14 free fermions in a polyomino of 15 squares

· · · A ·
B C D E ·
F G H I J
K L M N O

A to O are unit squares. Spinless fermions fill the lowest 14 levels λₙ of the continuum −∇² in their union, which has hard walls. Bound each level and the total energy. Is Weyl's two-term formula a bound?

Bounds are rounded outwards (lower ones down, upper ones up). Gaps and percentages come from the printed numbers.

With area 15, the Li–Yau bound on the sum is 2π×14²/15 ≥ 82.10. Cutting the region into rectangles, and freeing each side that isn't entirely wall, lowers every level. A rectangle's levels are π² times the sum of (half-waves/length)² along x and y:

piece | size | hard on | levels/π²
A | 1×1 | left, right, top | 1 + (1/2)² = 5/4; too high: 1 + (3/2)² = 13/4
BCDFGHKLM | 3×3 | left, bottom, top | (1/6)² + (1/3)² = 5/36; (1/2)² + (1/3)² = 13/36; (1/6)² + (2/3)² = 17/36; (1/2)² + (2/3)² = 25/36; (5/6)² + (1/3)² = 29/36; (1/6)² + 1 = 37/36; (5/6)² + (2/3)² = 41/36; (1/2)² + 1 = 5/4; too high: (7/6)² + (1/3)² = 53/36
E | 1×1 | right | (1/2)² + 0 = 1/4; (1/2)² + 1 = 5/4; too high: (3/2)² + 0 = 9/4
IJNO | 2×2 | right, bottom | (1/4)² + (1/4)² = 1/8; (1/4)² + (3/4)² = 5/8; (3/4)² + (1/4)² = 5/8; (3/4)² + (3/4)² = 9/8; too high: (1/4)² + (5/4)² = 13/8

Hard partitions raise every level:

piece | size | levels/π²
A | 1×1 | too high: 1 + 1 = 2
BCDEFGHIKLMN | 4×3 | (1/4)² + (1/3)² = 25/144; (1/2)² + (1/3)² = 13/36; (1/4)² + (2/3)² = 73/144; (3/4)² + (1/3)² = 97/144; (1/2)² + (2/3)² = 25/36; (3/4)² + (2/3)² = 145/144; (1/4)² + 1 = 17/16; 1 + (1/3)² = 10/9; (1/2)² + 1 = 5/4; 1 + (2/3)² = 13/9; (3/4)² + 1 = 25/16; (5/4)² + (1/3)² = 241/144; (1/4)² + (4/3)² = 265/144; too high: 1 + 1 = 2
JO | 1×2 | 1 + (1/2)² = 5/4; too high: 1 + 1 = 2

Crouzeix–Raviart levels μₙ on triangles of diameter at most h give 1/λₙ ≤ 1/μₙ + (0.1893h)² (Liu). This proves λ₁₆ ≥ 17.9, which lets the Lehmann–Goerisch method turn 15 piecewise polynomial Ritz functions into lower bounds. Level by level, there are four lower bounds and two upper ones:

n | ≥ cut | ≥ enclosing 5×4 box | ≥ Liu | ≥ Lehmann | ≤ Ritz | ≤ partitioned
1 | 1.23 | 1.01 | 1.59 | 1.59841 | 1.59842 | 1.72
2 | 1.37 | 2.19 | 3.02 | 3.04083 | 3.04085 | 3.57
3 | 2.46 | 2.86 | 4.69 | 4.71855 | 4.71856 | 5.01
4 | 3.56 | 4.04 | 5.18 | 5.21422 | 5.21423 | 6.65
5 | 4.66 | 4.16 | 6.42 | 6.47998 | 6.48000 | 6.86
6 | 6.16 | 5.94 | 7.61 | 7.66674 | 7.66675 | 9.94
7 | 6.16 | 6.02 | 9.39 | 9.50247 | 9.50250 | 10.49
8 | 6.85 | 6.93 | 9.84 | 9.95183 | 9.95189 | 10.97
9 | 7.95 | 7.13 | 10.91 | 11.02523 | 11.02529 | 12.34
10 | 10.14 | 8.78 | 11.12 | 11.23955 | 11.23962 | 12.34
11 | 11.10 | 9.10 | 12.80 | 12.97005 | 12.97014 | 14.26
12 | 11.24 | 10.26 | 13.34 | 13.51952 | 13.51962 | 15.43
13 | 12.33 | 10.48 | 14.67 | 14.86979 | 14.87007 | 16.52
14 | 12.33 | 11.44 | 15.75 | 15.97293 | 15.97380 | 18.17

Below, bracketing sums the cut and partitioned columns, and the finer Liu row and the last row sum theirs. The other rows are separate runs. Rows with a polynomial degree use Lehmann–Goerisch and Ritz, on meshes that are plain or graded towards the re-entrant corners. Liu's totals are compared with the last upper bound.

method | size | total ≥ | total ≤ | gap/upper | time
bracketing | 4 and 3 pieces | 97 | 145 | 33% | –
Liu, h = 0.50 | 342 edges | 109.5 | – | 14% | 40 ms
Liu, h = 0.13 | 5688 edges | 126.3 | – | 1.2% | 0.7 s
degree 2 | 103 functions | 103 | 133 | 23% | 10 ms
degree 3 | 244 functions | 126.0 | 128.3 | 1.8% | 20 ms
degree 3, graded | 448 functions | 126.7 | 128.1 | 1.1% | 30 ms
degree 5, graded | 1866 functions | 127.7701 | 127.7718 | 0.0013% | 90 ms

With perimeter 18, Weyl's (15λ − 18√λ)/(4π) = n − 1/2 gives 2.20, 3.50, 4.69, 5.83, 6.93, 8.00, 9.06, 10.1, 11.1, 12.1, 13.1, 14.1, 15.1, 16.1. It is over 0.6% too high for n = 1, 2, 4, 5, 6, 8, 9, 10, 11, 12, 13 and 14 and over 0.6% too low for n = 3 and 7, so it bounds the levels from neither side. Its total is 132.